Raising a lower bound for paired electrons, a few operators at a time: 10 electrons in 8 orbitals of [CH₃O···H···H]⁻ with H1 0.97 Å from O and 2.07 Å from H7

The reacting complex [CH₃O···H···H]⁻, with H1 0.97 Å from O and 2.07 Å from H7, in a straight line. Bond lengths in Å: O–C 1.41; C–H6 1.10. We keep 10 electrons in 8 localized RHF/cc-pVDZ orbitals, and freeze the other 10. Filled in the mean field: 1 = σ(O–C), 2 = σ(H1–O), 3 = σ(C–H6), 4 = p(O), 5 = s(H7). Empty: 6 = σ*(C–H6), 7 = σ*(O–C), 8 = σ*(H1–O).

We keep only the states in which every orbital is empty or holds a pair (seniority zero), so that each orbital is a pseudospin. Let b_p remove the pair from orbital p, and n_p = b_p†b_p. Operators on different orbitals commute, b_p b_p = 0 and b_p b_p† = 1 − n_p. Then H = Σ ε_p n_p + Σ_(p<q) [V_pq n_p n_q + K_pq (b_p†b_q + b_q†b_p)], where ε is the energy of a pair, V the repulsion of two pairs and K the exchange integral. It is defined by these rounded values, in millihartree, and any others are zero.
ε1 = −9056, ε2 = −9010, ε3 = −6038, ε4 = −8130, ε5 = −3399, ε6 = −4482, ε7 = −6713, ε8 = −5978
V12 = 2173, V13 = 1530, V14 = 2401, V15 = 680, V16 = 1597, V17 = 2411, V18 = 1776, V23 = 1065, V24 = 2505, V25 = 881, V26 = 1090, V27 = 1960, V28 = 2425, V34 = 1128, V35 = 581, V36 = 2216, V37 = 1661, V38 = 951, V45 = 724, V46 = 1163, V47 = 2166, V48 = 2047, V56 = 576, V57 = 651, V58 = 1033, V67 = 1726, V68 = 968, V78 = 1618
K12 = 32, K13 = 11, K14 = 52, K15 = 1, K16 = 13, K17 = 180, K18 = 18, K24 = 62, K25 = 4, K26 = 2, K27 = 25, K28 = 163, K34 = 2, K36 = 152, K37 = 23, K46 = 9, K47 = 25, K48 = 22, K57 = 1, K58 = 30, K67 = 25, K68 = 1, K78 = 15

E₀ is the lowest energy of this H for 5 pairs. Leaving out states can only raise the energy, so a lower bound for this H is not one for the whole active space. ⟨H⟩ is linear in the moments, the expectation values of normal-ordered products. As H is real, we can take the state to be real, so that a product and its adjoint have the same moment. Minimizing ⟨H⟩ over all values of the moments that meet a chosen set of necessary conditions is a semidefinite program, and gives a lower bound (the moment or sum-of-squares hierarchy, or bootstrap).

The conditions that we impose are:
- Products of occupations have the moments of some probability distribution over determinants with 5 pairs. Any other moment has the box bounds ±0.5.
- The square O†O has ⟨O†O⟩ ≥ 0 for every real combination O of the operators in a chosen basis, so that their moment matrix ⟨A†B⟩ is positive semidefinite. The basis can hold products of b, b† and n on up to two orbitals. The matrix has a block for each change in the number of pairs: b (with nb), b† (with nb†), b†b (with 1, n and nn), bb and b†b†. A moment enters the program when it first appears in H or in a condition, so a larger basis can bring new unknowns. So we test a candidate on the known part of its matrix, leaving out the operators whose products with it are new moments.

This H is small enough to diagonalize, so we do that first. To make a trial state, we take the main kets of the exact lowest state, and optimize and round their amplitudes. This trial state, which we don't normalize, gives an upper bound. Its kets list the orbitals that hold a pair.
ψ = 500|1 2 3 4 5⟩ − 45|1 2 4 5 6⟩ − 44|2 3 4 5 7⟩ − 36|1 3 4 5 8⟩ − 8|1 2 3 4 8⟩ − 7|1 2 3 5 7⟩ − 5|1 2 3 5 8⟩ − 4|1 2 4 5 7⟩ − 4|1 3 4 5 7⟩ + 4|2 4 5 6 7⟩ + 3|1 4 5 6 8⟩ + 3|3 4 5 7 8⟩
Its energy is U ≈ −22007.951, and its correlation energy, counted from its first ket, is 43. The orbitals hold 1.98, 1.99, 1.98, 2.00, 2.00, 0.02, 0.02 and 0.01 electrons. By the gap we mean U minus the lower bound, and by a gain or loss a rise or fall of the lower bound. We also use E₀ to judge our progress and decide when to stop.

We start with these operators in the basis:
Block b: b1, b2, b3, b4, b5, b6, b7, b8
The bound is then −22166.7.

At each step we look for single operators or small groups that would rule out the current minimizer, and shortlist them, mainly by cheap estimates that use ψ. We try each candidate by solving again, and keep the one that raises the bound most per operator. Those that we show or work through are picked afterwards: the winner, and a sample that favours large gains and violations. Choices are made before rounding, and ties or very near ties are broken arbitrarily. Gains, losses and computed bounds follow from the rounded gaps, so a very small gain or loss shows as zero. Moments, matrix entries, weights and other diagnostics are each rounded from unrounded values, so they can disagree in the last digits, or show as zero when small. Numbers are computed in floating point unless they are called proved. Proved bounds are rounded outwards, and the windows between them come from the printed numbers, as do percentages. By the minimizer we mean the optimal moments, taken near their analytic centre if they aren't unique.

The dual solution is a certificate: it writes ⟨H⟩ as the bound plus nonnegative terms, such as weighted squares. A term's slack is its value in ψ, so the slacks add up to the gap and show where the bound, or ψ, falls short. In a tight certificate, an operator's square can therefore have a large weight only if the operator nearly annihilates ψ. A certificate's split into squares isn't unique, so squares that we quote in different places can come from different splits.

Step 1. The gap is 158.7. We try 31 candidates, and show 8.
Terms with most slack, taking at most one from each block: the square of b1 + 0.98 b2 + 0.94 b8 + 0.9 b4 + … with weight 35 has 84; 65(0.5 + ⟨b2†b4⟩) has 32.
(a) The minimizer has ⟨b2†b4⟩ = −0.5 (0.00 in ψ; coefficient 124 in ⟨H⟩, counting every term with this moment), ⟨n2⟩ = 1, ⟨n4⟩ = 0.99 and ⟨n2n4⟩ = 0.99. For O = n2b4† + n4b2†,
⟨O†O⟩ = [⟨n2⟩ − ⟨n2n4⟩] + [⟨n4⟩ − ⟨n2n4⟩] + 2⟨b2†b4⟩ = 0.01 + 0.00 − 1.00 = −0.99, against 0.01 in ψ.
Adding n2b4† and n4b2† gains 57.4.
(b) For O = b4 − 0.9 n2b4 + 0.4 b2,
⟨O†O⟩ = ⟨n4⟩ + 0.81⟨n2n4⟩ + 0.16⟨n2⟩ − 1.8⟨n2n4⟩ + 0.8⟨b2†b4⟩ = 0.99 + 0.80 + 0.16 − 1.78 − 0.40 = −0.23, against 0.17 in ψ.
Adding n2b4 would bring in 6 new moments. It gains 54.6.
(c) The minimizer has ⟨b4†b5⟩ = 0.5 (0.00 in ψ; coefficient 0 in ⟨H⟩), ⟨n5⟩ = 0.99 and ⟨n4n5⟩ = 0.99. For O = b5 − 0.9 n4b5 − 0.5 b4,
⟨O†O⟩ = ⟨n5⟩ + 0.81⟨n4n5⟩ + 0.25⟨n4⟩ − 1.8⟨n4n5⟩ − ⟨b4†b5⟩ = 0.99 + 0.80 + 0.25 − 1.78 − 0.50 = −0.24, against 0.26 in ψ.
Adding n4b5 would bring in 6 new moments. It gains 0.9. The new minimizer satisfies this square mainly by moving ⟨b4†b5⟩ from 0.5 to 0.05.
Gains from other candidates: n2, b2†b4 and n2n4 → 57.4; n1b4 → 44.5; n3b2 → 1.1; n4b2 → 43.2; b1†, b2† and b4† → 132.4.
We keep n2b4. To see why n2b4 and b4 go together, note that n2b4|1 2 3 4 5⟩ = b4|1 2 3 4 5⟩. So this ket of ψ is annihilated by n2b4 − b4. Its square averages to 0.005 in ψ, against 1.0 for n2b4 alone. The new certificate has n2b4 in the square of b4 − 0.98 n2b4 + 0.07 b2 + 0.05 b1, with weight 832.

Step 2. The gap is 104.1. We try 31 candidates, and show 11.
Terms with most slack: 77(0.5 + ⟨n2b1†b4⟩) has 39; 47(0.5 + ⟨b1†b2⟩) has 23; the square of b4 − 0.95 n2b4 + 0.57 b8 + 0.49 b7 + … with weight 581 has 15.
(a) The minimizer has ⟨b1†b4⟩ = −0.5 (0.00 in ψ; coefficient 104 in ⟨H⟩), ⟨n1⟩ = 1, ⟨n4⟩ = 0.99 and ⟨n1n4⟩ = 0.99. For O = b4 − 0.9 n1b4 + 0.4 b1,
⟨O†O⟩ = ⟨n4⟩ + 0.81⟨n1n4⟩ + 0.16⟨n1⟩ − 1.8⟨n1n4⟩ + 0.8⟨b1†b4⟩ = 0.99 + 0.80 + 0.16 − 1.78 − 0.40 = −0.23, against 0.18 in ψ.
Adding n1b4 would bring in 6 new moments. It gains 44.2.
(b) The minimizer has ⟨b2†b3⟩ = 0.5 (0.00 in ψ; coefficient 0 in ⟨H⟩), ⟨n2⟩ = 1.00, ⟨n3⟩ = 0.99 and ⟨n2n3⟩ = 0.99. For O = b3 − 0.9 n2b3 − 0.4 b2,
⟨O†O⟩ = ⟨n3⟩ + 0.81⟨n2n3⟩ + 0.16⟨n2⟩ − 1.8⟨n2n3⟩ − 0.8⟨b2†b3⟩ = 0.99 + 0.80 + 0.16 − 1.78 − 0.40 = −0.23, against 0.17 in ψ.
Adding n2b3 would bring in 5 new moments. It gains 1.9. The new minimizer satisfies this square mainly by moving ⟨b2†b3⟩ from 0.5 to 0.05.
Gains from other candidates: b1†b2 and b4†b2 → 47.6; n1b2 → 24.8; n1b3 → 7.0; n1b4, n2b1 and n4b1 → 72.1; n2b1 → 21.8; n3b4 → 0.7; n4b1 → 34.5; b1†, b2† and b5† → 26.6; n2b1† and n1b4† → 47.6.
We keep n1b4. Note that n1b4|1 2 3 4 5⟩ = b4|1 2 3 4 5⟩. So this ket of ψ is annihilated by n1b4 − b4. Its square averages to 0.008 in ψ, against 1.0 for n1b4 alone. The new certificate has n1b4 in the square of n1b4 − 0.71 b4 − 0.3 n2b4 − 0.07 b1 + …, with weight 680.

Step 3. The gap is 59.9. We try 32 candidates, and show 9.
(a) The minimizer has ⟨b1†b2⟩ = −0.5 (0.00 in ψ; coefficient 64 in ⟨H⟩), ⟨n1⟩ = 1.00, ⟨n2⟩ = 1.00 and ⟨n1n2⟩ = 0.99. For O = b1 − 0.9 n2b1 + 0.4 b2,
⟨O†O⟩ = ⟨n1⟩ + 0.81⟨n1n2⟩ + 0.16⟨n2⟩ − 1.8⟨n1n2⟩ + 0.8⟨b1†b2⟩ = 1.00 + 0.80 + 0.16 − 1.78 − 0.40 = −0.22, against 0.17 in ψ.
Adding n2b1 would bring in 5 new moments. It gains 24.8.
(b) The minimizer has ⟨b1†b5⟩ = −0.5 (0.00 in ψ; coefficient 2 in ⟨H⟩), ⟨b2†b5⟩ = −0.41 (0.00 in ψ; coefficient 8 in ⟨H⟩) and ⟨n5⟩ = 0.99. For O = b1† + 0.9 b2† + 0.9 b5†,
⟨O†O⟩ = [1 − ⟨n1⟩] + 0.81[1 − ⟨n2⟩] + 0.81[1 − ⟨n5⟩] + 1.8⟨b1†b2⟩ + 1.8⟨b1†b5⟩ + 1.62⟨b2†b5⟩ = 0.00 + 0.00 + 0.01 − 0.90 − 0.90 − 0.66 = −2.45, against 0.02 in ψ.
Adding b1†, b2† and b5† would constrain ⟨b1†b2⟩, whose box-bound term has slack 25. They gain 26.9.
(c) For O = n1b2† + n2b1†,
⟨O†O⟩ = [⟨n1⟩ − ⟨n1n2⟩] + [⟨n2⟩ − ⟨n1n2⟩] + 2⟨b1†b2⟩ = 0.01 + 0.01 − 1.00 = −0.98, against 0.01 in ψ.
Adding n1b2† and n2b1† would constrain ⟨b1†b2⟩, whose box-bound term has slack 25. They gain 25.9.
Gains from other candidates: b2†b1 and n2 → 21.6; n1b2 → 24.8; n1b5 → 0.5; n3b4 → 0.6; n4b2 → 4.2; b1† and b2† → 25.9.
We keep n2b1. Note that n2b1|1 2 3 4 5⟩ = b1|1 2 3 4 5⟩. So this ket of ψ is annihilated by n2b1 − b1. Its square averages to 0.005 in ψ, against 1.0 for n2b1 alone. The new certificate has n2b1 in the square of n1b4 − 0.98 n2b4 − 0.89 n2b1 + 0.82 b1 + …, with weight 298.

In tables, O combines the new operators, and perhaps some already in the basis, so that its square has a negative average at the minimizer.

Step 4. The gap is 35.1. We try 32 candidates, and show 8.
The off-diagonal moments that lower the minimizer's energy most, relative to ψ, are ⟨b1†b7⟩ = −0.12 (−0.09 in ψ; coefficient 360 in ⟨H⟩), ⟨b1†b3⟩ = −0.5 (0.00 in ψ; coefficient 22 in ⟨H⟩) and ⟨b2†b8⟩ = −0.103 (−0.072 in ψ; coefficient 326 in ⟨H⟩).
add | O | ⟨O†O⟩ | in ψ | gain
b1†b2, b3†b2 | b1†b2 + b3†b2 | −0.88 | 0.017 | 6.0
n1b3 | b3 − 0.9 n1b3 + 0.5 b1 | −0.24 | 0.27 | 6.0
n3b1 | b1 − 0.9 n3b1 + 0.5 b3 | −0.24 | 0.27 | 5.9
n4b1 | b1 + b4 − n1b4 − 0.9 n4b1 | −0.11 | 0.020 | 3.1
b1†, n1b3†, n3b1† | n1b3† + 0.7 b1† + 0.7 n3b1† | −1.4 | 0.02 | 6.9
b3†, n3b1† | b3† + n3b1† | −1.0 | 0.02 | 6.9
n1b3†, n3b1† | n1b3† + n3b1† | −1.0 | 0.02 | 6.9
n4b5†, n5b4† | n4b5† − n5b4† | −1.0 | <0.01 | 0.5
We keep n1b3. Note that n1b3|1 2 3 4 5⟩ = b3|1 2 3 4 5⟩. So this ket of ψ is annihilated by n1b3 − b3. Its square averages to 0.008 in ψ, against 1.0 for n1b3 alone. The new certificate has n1b3 in the square of b3 − n1b3 + 0.11 b1 − 0.06 b4 + …, with weight 83.

If a square averages to −v at the minimizer, forcing it up to zero should raise the bound by about kv²/2, where k is its stiffness. A new operator often gains more than that, since it allows other squares too. One extra solve gives the stiffness of every square: 1/k = gᵀ(∇²Φ)⁻¹g, where g is the gradient of that average with respect to the independent moments, and Φ = −μ Σ log det is the interior-point solver's barrier, summed over the blocks and scalar inequalities, at the central path's point with μ = gap/200. These estimates can be a poor guide, so we leave them out at steps where box bounds account for much of the gap, and out of a step's table, or its set of worked examples, if that has an estimate far above the gap.

Step 5. The gap is 29.13. We try 32 candidates, and show 9.
Terms with most slack: the square of b4 − 0.59 n2b4 + 0.46 b8 − 0.4 n1b4 + … with weight 1016 has 13.
add | lowest eigenvector of the enlarged matrix | eigenvalue −v | eigenvector's square in ψ | k | kv²/2 | gain
b1†b2, b4†b2 | 0.7 b1†b2 + 0.7 b4†b2 | −0.071 | 0.0053 | 1800 | 4.5 | 3.75
n4b1 | 0.6 n1b4 + 0.6 n4b1 − 0.3 b4 − 0.3 b1 + … | −0.048 | 0.0062 | 3500 | 4.0 | 3.80
n4b2 | 0.6 n2b4 − 0.5 b2 + 0.5 n4b2 − 0.4 b4 + … | −0.036 | 0.0037 | 7300 | 4.7 | 4.56
n5b1 | 0.7 n5b1 − 0.4 b5 − 0.4 b1 − 0.4 n2b1 + … | −0.19 | 0.22 | 14 | 0.25 | 0.45
n5b4 | 0.8 n5b4 + 0.4 b5 − 0.4 b4 − 0.3 n1b4 + … | −0.16 | 0.15 | 15 | 0.19 | 0.48
b2†, b4† | 0.7 b2† + 0.7 b4† | −0.064 | 0.0036 | 2900 | 5.9 | 4.56
n2b4†, n4b2† | 0.7 n4b2† + 0.7 n2b4† | −0.064 | 0.0036 | 2900 | 5.9 | 4.56
n4b5†, n5b4† | 0.7 n4b5† − 0.7 n5b4† | −0.50 | <0.001 | 6.7 | 0.84 | 0.48
b1†b4†, b1†b7† | 0.7 b1†b4† − 0.7 b1†b7† | −0.010 | 0 | 71000 | 3.6 | 3.92
We keep n4b2. Note that n4b2|1 2 3 4 5⟩ = b2|1 2 3 4 5⟩. So this ket of ψ is annihilated by n4b2 − b2. Its square averages to less than 0.001 in ψ, against 1.0 for n4b2 alone. The new certificate has n4b2 in the square of n2b4 − 0.96 b4 − 0.33 b2 + 0.33 n4b2 + …, with weight 177.

Step 6. The gap is 24.57. We try 32 candidates, and show 6.
Off the diagonal, the energy is lowered most by ⟨b1†b7⟩ = −0.13 (−0.09 in ψ; coefficient 360 in ⟨H⟩), ⟨b2†b8⟩ = −0.105 (−0.072 in ψ; coefficient 326 in ⟨H⟩) and ⟨b1†b4⟩ = −0.08 (0.00 in ψ; coefficient 104 in ⟨H⟩).
add | eigenvector | −v | in ψ | k | kv²/2 | gain
b1†b2, b4†b2 | 0.7 b1†b2 + 0.7 b4†b2 | −0.069 | 0.0053 | 1900 | 4.5 | 4.09
n2b8 | 0.8 b8 − 0.5 n2b8 + 0.06 b2 + 0.03 n4b2 + … | −0.0059 | 0.00083 | 140000 | 2.4 | 2.27
n4b1 | 0.6 n1b4 + 0.6 n4b1 − 0.3 b4 − 0.3 n2b4 + … | −0.048 | 0.0076 | 3600 | 4.1 | 4.09
n5b2 | 0.6 n5b2 − 0.5 b5 − 0.4 b2 − 0.4 n4b2 + … | −0.22 | 0.31 | 11 | 0.27 | 0.40
n4b5†, n5b4† | 0.7 n4b5† − 0.7 n5b4† | −0.50 | <0.001 | 6.3 | 0.79 | 0.48
b1†b4†, b1†b7† | 0.7 b1†b4† − 0.7 b1†b7† | −0.010 | 0 | 74000 | 3.7 | 4.24
We keep n4b1. The new certificate has n4b1 in the square of n1b4 − b4 − 0.16 b1 + 0.14 n4b1 + …, with weight 340.

Step 7. The gap is 20.48. We try 31 candidates, and show 7.
Terms with most slack: the square of b8 + 0.95 b1 − 0.83 n2b1 + 0.71 b7 + … with weight 446 has 6.
add | eigenvector | −v | in ψ | k | kv²/2 | gain
n1b7 | 0.8 b7 − 0.5 n1b7 + 0.07 n2b1 + 0.03 b1 + … | −0.011 | 0.0016 | 96000 | 5.8 | 7.13
n1b8 | 0.6 b8 − 0.5 n1b8 + 0.5 n2b1 − 0.4 b1 + … | −0.0016 | 0.0012 | 830000 | 1.1 | 0.84
n4b7 | 0.8 n4b7 + 0.5 b7 + 0.1 n4b1 + 0.09 b1 + … | −0.029 | 0.0044 | 15000 | 6.3 | 6.22
n5b1 | 0.7 n5b1 − 0.5 b5 − 0.3 n2b1 − 0.3 b1 + … | −0.21 | 0.27 | 10 | 0.22 | 0.43
n5b4 | 0.7 n5b4 + 0.5 b5 − 0.3 b4 − 0.3 n1b4 + … | −0.24 | 0.32 | 8.8 | 0.25 | 0.48
n7b1†, n4b7† | n7b1† + 0.1 n4b7† | −0.017 | 0.0020 | 40000 | 5.8 | 6.93
b1b4, b4b7 | b4b7 + 0.1 b1b4 | −0.017 | 0.0021 | 39000 | 5.6 | 6.04
We keep n1b7. The new certificate has n1b7 in the square of n1b7 − b7 − 0.27 n2b1 + 0.18 b1 + …, with weight 703.

Step 8. The gap is 13.35. We try 32 candidates, and show 10.
Terms with most slack: the square of b1 − 0.96 n2b1 + 0.83 b8 + 0.23 b7 + … with weight 492 has 5.5.
(a) The minimizer has ⟨n2n8⟩ = 0.0089 (0.000 in ψ), ⟨n4b2†b8⟩ = −0.099 (−0.072 in ψ; coefficient 0 in ⟨H⟩), ⟨n8⟩ = 0.0105 and ⟨n2n4⟩ = 0.99. For O = b8 − 0.6 n2b8 + 0.1 n4b2,
⟨O†O⟩ = ⟨n8⟩ + 0.36⟨n2n8⟩ + 0.01⟨n2n4⟩ − 1.2⟨n2n8⟩ + 0.2⟨n4b2†b8⟩ = 0.0105 + 0.0032 + 0.0099 − 0.0107 − 0.0198 = −0.0069, against 0.00084 in ψ.
Adding n2b8 would bring in 8 new moments, and give the enlarged matrix the lowest eigenvalue −0.0051, whose eigenvector's square has stiffness 180000, which suggests a gain of 2.3. It gains 2.47.
(b) The minimizer has ⟨b1†b3⟩ = −0.09 (0.00 in ψ; coefficient 22 in ⟨H⟩), ⟨n1⟩ = 0.99, ⟨n3⟩ = 1 and ⟨n1n3⟩ = 0.99. For O = n1b3† + n3b1†,
⟨O†O⟩ = [⟨n1⟩ − ⟨n1n3⟩] + [⟨n3⟩ − ⟨n1n3⟩] + 2⟨b1†b3⟩ = 0.000 + 0.010 − 0.180 = −0.170, against 0.017 in ψ.
Adding n1b3† and n3b1† would give eigenvalue −0.089 and stiffness 1800, so we expect 7.1. They gain 1.37.
(c) The minimizer has ⟨b4†b5⟩ = 0.5 (0.00 in ψ; coefficient 0 in ⟨H⟩), ⟨n4⟩ = 0.99, ⟨n5⟩ = 0.99 and ⟨n4n5⟩ = 0.99. For O = b4 − 0.9 n5b4 − 0.5 b5,
⟨O†O⟩ = ⟨n4⟩ + 0.81⟨n4n5⟩ + 0.25⟨n5⟩ − 1.8⟨n4n5⟩ − ⟨b4†b5⟩ = 0.99 + 0.80 + 0.25 − 1.78 − 0.50 = −0.24, against 0.26 in ψ.
Adding n5b4 would bring in 9 new moments, and give eigenvalue −0.25 and stiffness 9.3, so we expect 0.29. It gains 0.45.
Gains from other candidates: b1†b2 and b3†b2 → 1.31; n1b5 → 0.64; n3b1 → 1.38; n3b2 → 0.24; n5b3 → 0.00; b1† and b3† → 1.37; n4b5† and n5b4† → 0.45.
We keep n2b8.

Step 9. The gap is 10.88. We try 32 candidates, and show 6.
Off the diagonal, the energy is lowered most by ⟨b1†b2⟩ = −0.08 (0.00 in ψ; coefficient 64 in ⟨H⟩), ⟨b2†b5⟩ = −0.5 (0.00 in ψ; coefficient 8 in ⟨H⟩) and ⟨b2†b8⟩ = −0.078 (−0.072 in ψ; coefficient 326 in ⟨H⟩).
add | O | ⟨O†O⟩ | in ψ | gain
b1†b4, b2†b4 | b1†b4 + b2†b4 | −0.14 | 0.014 | 3.04
n1b2 | b1 + b2 − n1b2 − n2b1 | −0.14 | 0.014 | 3.07
n5b4 | b4 − 0.9 n5b4 − 0.4 b5 | −0.23 | 0.17 | 0.53
b2†, n2b1† | b2† + n2b1† | −0.14 | 0.014 | 3.07
n1b2†, n2b1† | n1b2† + n2b1† | −0.14 | 0.014 | 3.07
n4b5†, n5b4† | n4b5† − n5b4† | −1.0 | <0.01 | 0.53
We keep n1b2. The new certificate has n1b2 in the square of b4 − 0.9 n4b1 − 0.85 n4b2 + 0.46 n1b2 + …, with weight 101.

Step 10. The gap is 7.81. We try 32 candidates, and show 7.
(a) The minimizer has ⟨b2†b5⟩ = −0.5 (0.00 in ψ; coefficient 8 in ⟨H⟩), ⟨n2⟩ = 1.00, ⟨n5⟩ = 1.00 and ⟨n2n5⟩ = 0.99. For O = b2 − 0.9 n5b2 + 0.4 b5,
⟨O†O⟩ = ⟨n2⟩ + 0.81⟨n2n5⟩ + 0.16⟨n5⟩ − 1.8⟨n2n5⟩ + 0.8⟨b2†b5⟩ = 1.00 + 0.80 + 0.16 − 1.78 − 0.40 = −0.22, against 0.17 in ψ.
Adding n5b2 would bring in 10 new moments. It gains 1.62.
(b) For O = b2† + b5†,
⟨O†O⟩ = [1 − ⟨n2⟩] + [1 − ⟨n5⟩] + 2⟨b2†b5⟩ = 0.00 + 0.00 − 1.00 = −1.00, against 0.01 in ψ.
Adding b2† and b5† would constrain ⟨b2†b5⟩, whose box-bound term has slack 1.3. They gain 1.61.
Gains from other candidates: b2†b1 and b5†b1 → 1.57; n2b5 → 1.37; n3b1 → 1.33; b5† and n5b2† → 1.61; n2b5† and n5b2† → 1.61.
We keep n5b2.

Step 11. The gap is 6.19. We try 31 candidates, and show 11.
Terms with most slack: the square of b7 + 0.94 b8 + 0.61 b3 + 0.56 b6 + … with weight 198 has 1.7; 1.5(0.5 + ⟨n1b3†b4⟩) has 0.7.
(a) The minimizer has ⟨n1b3†b7⟩ = −0.018 (−0.008 in ψ; coefficient 0 in ⟨H⟩). For A = b1†b3† and B = b1†b7†,
⟨A†A⟩ = 1 − ⟨n1⟩ − ⟨n3⟩ + ⟨n1n3⟩ = 0
⟨A†B⟩ = ⟨b3†b7⟩ − ⟨n1b3†b7⟩ = 0.009, ⟨B†B⟩ = 1 − ⟨n1⟩ − ⟨n7⟩ + ⟨n1n7⟩ = 0
So O = A − B has ⟨O†O⟩ = −0.018, against 0.0001 in ψ.
Adding b1†b3† and b1†b7† gains 1.38.
(b) The minimizer has ⟨b4†b5⟩ = 0.5 (0.00 in ψ; coefficient 0 in ⟨H⟩), ⟨b3†b4⟩ = −0.50 (0.00 in ψ; coefficient 4 in ⟨H⟩), ⟨b3†b5⟩ = 0.28 (0.00 in ψ; coefficient 0 in ⟨H⟩), ⟨n3⟩ = 0.99, ⟨n4⟩ = 1.00 and ⟨n5⟩ = 1.00. For O = b4† + 0.9 b3† − 0.9 b5†,
⟨O†O⟩ = [1 − ⟨n4⟩] + 0.81[1 − ⟨n3⟩] + 0.81[1 − ⟨n5⟩] + 1.8⟨b3†b4⟩ − 1.8⟨b4†b5⟩ − 1.62⟨b3†b5⟩ = 0.00 + 0.01 + 0.00 − 0.90 − 0.90 − 0.45 = −2.24, against 0.01 in ψ.
Adding b3†, b4† and b5† gains 1.26.
(c) The minimizer has ⟨n2b1†b3⟩ = −0.09 (0.00 in ψ; coefficient 0 in ⟨H⟩), ⟨n2⟩ = 0.99, ⟨n1n3⟩ = 0.98 and ⟨n2n3⟩ = 0.99. For O = n3b1† + n2b3†,
⟨O†O⟩ = [⟨n3⟩ − ⟨n1n3⟩] + [⟨n2⟩ − ⟨n2n3⟩] + 2⟨n2b1†b3⟩ = 0.010 + 0.000 − 0.180 = −0.170, against 0.017 in ψ.
Adding n3b1† and n2b3† gains 1.27.
Gains from other candidates: b1†b2 and b3†b2 → 1.27; n2b5, n4b5 and n5b4 → 0.56; n3b1 → 1.33; n3b2 → 0.57; n3b4 → 0.64; n4b5 → 0.48; n5b1 → 0.49; n5b3 → 0.00.
We keep n3b1.

Step 12. The gap is 4.86. We try 32 candidates, and show 9.
(a) The minimizer has ⟨b4†b5⟩ = 0.5 (0.00 in ψ; coefficient 0 in ⟨H⟩), ⟨n4⟩ = 1.00, ⟨n5⟩ = 1.00 and ⟨n4n5⟩ = 1.00. For O = b5 − 0.9 n4b5 − 0.4 b4,
⟨O†O⟩ = ⟨n5⟩ + 0.81⟨n4n5⟩ + 0.16⟨n4⟩ − 1.8⟨n4n5⟩ − 0.8⟨b4†b5⟩ = 1.00 + 0.81 + 0.16 − 1.80 − 0.40 = −0.23, against 0.17 in ψ.
Adding n4b5 would bring in 10 new moments. It gains 0.48.
(b) The minimizer has ⟨b3†b4⟩ = −0.5 (0.00 in ψ; coefficient 4 in ⟨H⟩), ⟨n3⟩ = 0.99 and ⟨n3n4⟩ = 0.99. For O = n3b4† + n4b3†,
⟨O†O⟩ = [⟨n3⟩ − ⟨n3n4⟩] + [⟨n4⟩ − ⟨n3n4⟩] + 2⟨b3†b4⟩ = 0.00 + 0.01 − 1.00 = −0.99, against 0.01 in ψ.
Adding n3b4† and n4b3† would constrain ⟨b3†b4⟩, whose box-bound term has slack 0.74. They gain 0.73.
(c) The minimizer has ⟨n1b3†b4⟩ = −0.50 (0.00 in ψ; coefficient 0 in ⟨H⟩) and ⟨n1n4⟩ = 0.99. For O = b3 − 0.9 n4b3 + 0.5 n1b4,
⟨O†O⟩ = ⟨n3⟩ + 0.81⟨n3n4⟩ + 0.25⟨n1n4⟩ − 1.8⟨n3n4⟩ + ⟨n1b3†b4⟩ = 0.99 + 0.80 + 0.25 − 1.78 − 0.50 = −0.24, against 0.26 in ψ.
Adding n4b3 would bring in 8 new moments. It gains 0.67.
Gains from other candidates: n2b3 → 0.55; n3b2 → 0.57; n5b1 → 0.50; n5b4 → 0.55; b3†, b4† and b5† → 1.26; b1†b5† and b1†b7† → 0.51.
We keep n4b3. The new certificate has n4b3 in the square of n4b3 − 0.89 b3 − 0.11 n3b1 − 0.11 n1b3 + …, with weight 15.

Steps 13 to 19, showing only what we keep:
step | gap | add | O | ⟨O†O⟩ | in ψ | gain
13 | 4.19 | n5b4 | b4 − 0.9 n5b4 − 0.4 b5 | −0.23 | 0.17 | 0.56
14 | 3.63 | n2b3 | b3 − 0.9 n2b3 − 0.4 n4b2 | −0.23 | 0.17 | 0.57
15 | 3.06 | n5b1 | b1 − 0.9 n5b1 + 0.4 b5 | −0.23 | 0.17 | 0.54
16 | 2.524 | n4b7 | n4b7 + 0.5 n1b7 + 0.1 n4b1 + 0.03 n4b2 + 0.03 n4b3 | −0.0015 | 0.00086 | 0.261
17 | 2.263 | n5b8 | n5b8 − 0.9 n2b8 + 0.08 n5b2 − 0.02 b5 | −0.00066 | 0.00011 | 0.166
18 | 2.097 | n4b8 | n4b8 + 0.3 n5b8 − 0.2 n4b7 + 0.1 n4b2 | −0.00021 | 0.00064 | 0.108
19 | 1.989 | n4b5 | b8 + 0.9 b5 − 0.9 n4b5 | −0.026 | 0.0057 | 0.119

Step 20. The gap is 1.870. We try 31 candidates, and show 7.
Terms with most slack: the square of b1 + 0.75 n4b2 + 0.65 b6 − 0.55 n2b1 + … with weight 98 has 0.57.
Off the diagonal, the energy is lowered most by ⟨b1†b7⟩ = −0.0904 (−0.0872 in ψ; coefficient 360 in ⟨H⟩), ⟨b2†b8⟩ = −0.0746 (−0.0715 in ψ; coefficient 326 in ⟨H⟩), ⟨b4†b7⟩ = −0.023 (−0.014 in ψ; coefficient 50 in ⟨H⟩) and ⟨b1†b2⟩ = −0.007 (0.001 in ψ; coefficient 64 in ⟨H⟩).
Gains from some candidates: b3†b1 and b5†b1 → 0.002; n3b2 → 0.054; n3b4 → 0.037; n6b1 → 0.074; n7b3 → 0.067; n1b3†, n1b5† and n3b5† → 0.002; n2b3† and n3b2† → 0.044.
A larger group can help where its members can't. So when progress is slow, we may also add many of a block's operators at once, and repeatedly drop those that the certificate needs least. Of the groups along the way that are small enough for one step (never over 14) and keep over 15% of the gain that the pruning starts with, we take the one that gains most per operator. Blocks that lack fewer than four operators are left out. A dash means that the operators added gain too little to be worth pruning, or that pruning left no such group. In blocks b†b and b† the pruning starts from only 40 of the missing operators.
block | missing operators | gain from all | group left by pruning | its gain | per operator
b†b | 93 | 1.690 | – | – | –
b | 37 | 0.827 | n8b1, n8b2, n8b4 | 0.418 | 0.139
b† | 64 | 1.690 | n5b1†, n5b2†, n5b4† | 0.362 | 0.121
bb | 28 | 0.038 | – | – | –
b†b† | 28 | 0.377 | b1†b2†, b2†b7†, b2†b8† | 0.138 | 0.046
We keep n8b1, n8b2 and n8b4.

With 22 operators added, the bound is −22009.403 and the gap is 1.452. We stop here to keep the program small.

Gains from completing one block: b†b → 1.272; b → 0.409; b† → 1.272; bb → 0.320; b†b† → 0.741.
Putting every allowed operator into the basis would leave a gap of 0.180.

To see which of the first 18 choices still matter, we take each out of the final basis in turn:
operators | gain when added | loss if removed now
n2b4 | 54.6 | 5.89
n1b4 | 44.2 | 3.34
n2b1 | 24.8 | 5.36
n1b3 | 6.0 | 1.301
n4b2 | 4.56 | 1.095
n4b1 | 4.09 | 3.36
n1b7 | 7.13 | 0.038
n2b8 | 2.47 | 0.021
n1b2 | 3.07 | 1.013
n5b2 | 1.62 | 1.77
n3b1 | 1.33 | 1.309
n4b3 | 0.67 | 0.846
n5b4 | 0.56 | 0.091
n2b3 | 0.57 | 0.409
n5b1 | 0.54 | 0.669
n4b7 | 0.261 | 0.349
n5b8 | 0.166 | 0.229
n4b8 | 0.108 | 0.136

A cheaper search takes the candidate with the highest score per operator at each step, without trying the others. Let −v be the lowest eigenvalue that the candidate's block would have at the minimizer, and s the average in ψ of that eigenvector's square. From the same start, each score picks up to 13 operators, and stops sooner if it finds no candidate that fits. These are its picks, and the gap after each:
By the violation v: b1†, b2† and b4† → 26.30; b3† → 17.94; b5† → 16.45; b7† → 7.02; b8† → 0.638; b6† → 0.513; n4b5† and n5b4† → 0.471; n4b5 → 0.432; n7b2† → 0.426; n7b5† → 0.387.
By the relative violation v/(v + s): n1b7 → 152.6; n3b6 → 152.2; n2b8 → 149.2; n5b4 → 148.1; n4b5 → 148.1; n2b3 → 146.9; n3b2 → 146.8; n2b6 → 146.8; n6b2 → 146.8; n5b8 → 146.6; b1†b4† and b1†b7† → 144.4; b1†b5† → 143.8.
By their product v²/(v + s): b1†, b2† and b4† → 26.30; b5† → 24.83; b3† → 16.45; b7† → 7.02; b8† → 0.638; b6† → 0.513; n4b5† and n5b4† → 0.471; n4b5 → 0.432; n8b4† → 0.424; n5b4 → 0.424.
The search above left 3.63 after 13 operators.

The sum-of-squares certificate for the conditions that we chose, rounded to rational numbers and verified in exact arithmetic, proves E₀ ≥ −22009.403. These are some of its main squares:
weight | operator | slack
3543 | n4b7 − 0.52 b7 + 0.14 n1b7 + 0.08 n4b1 + … | 0.10
3406 | n5b8 − 0.57 b8 + 0.14 n5b2 + 0.14 n4b8 + … | 0.19
2532 | n1b7 − 0.62 b7 − 0.04 n2b1 − 0.03 n8b1 + … | 0.06
1812 | n4b8 − 0.48 b8 + 0.19 b4 − 0.16 n2b4 + … | 0.12
1684 | b6 + 0.09 b3 + … | 0.12
1241 | b1 − 0.45 n2b1 − 0.43 n8b1 − 0.4 n4b1 + … | 0.33

With the trial state, we have proved −22009.403 ≤ E₀ ≤ −22007.951, a window of 1.452, or 3.4% of ψ's correlation energy. Our earlier diagonalization gave E₀ ≈ −22008.131, so the lower bound is off by 1.272 and the upper by 0.180.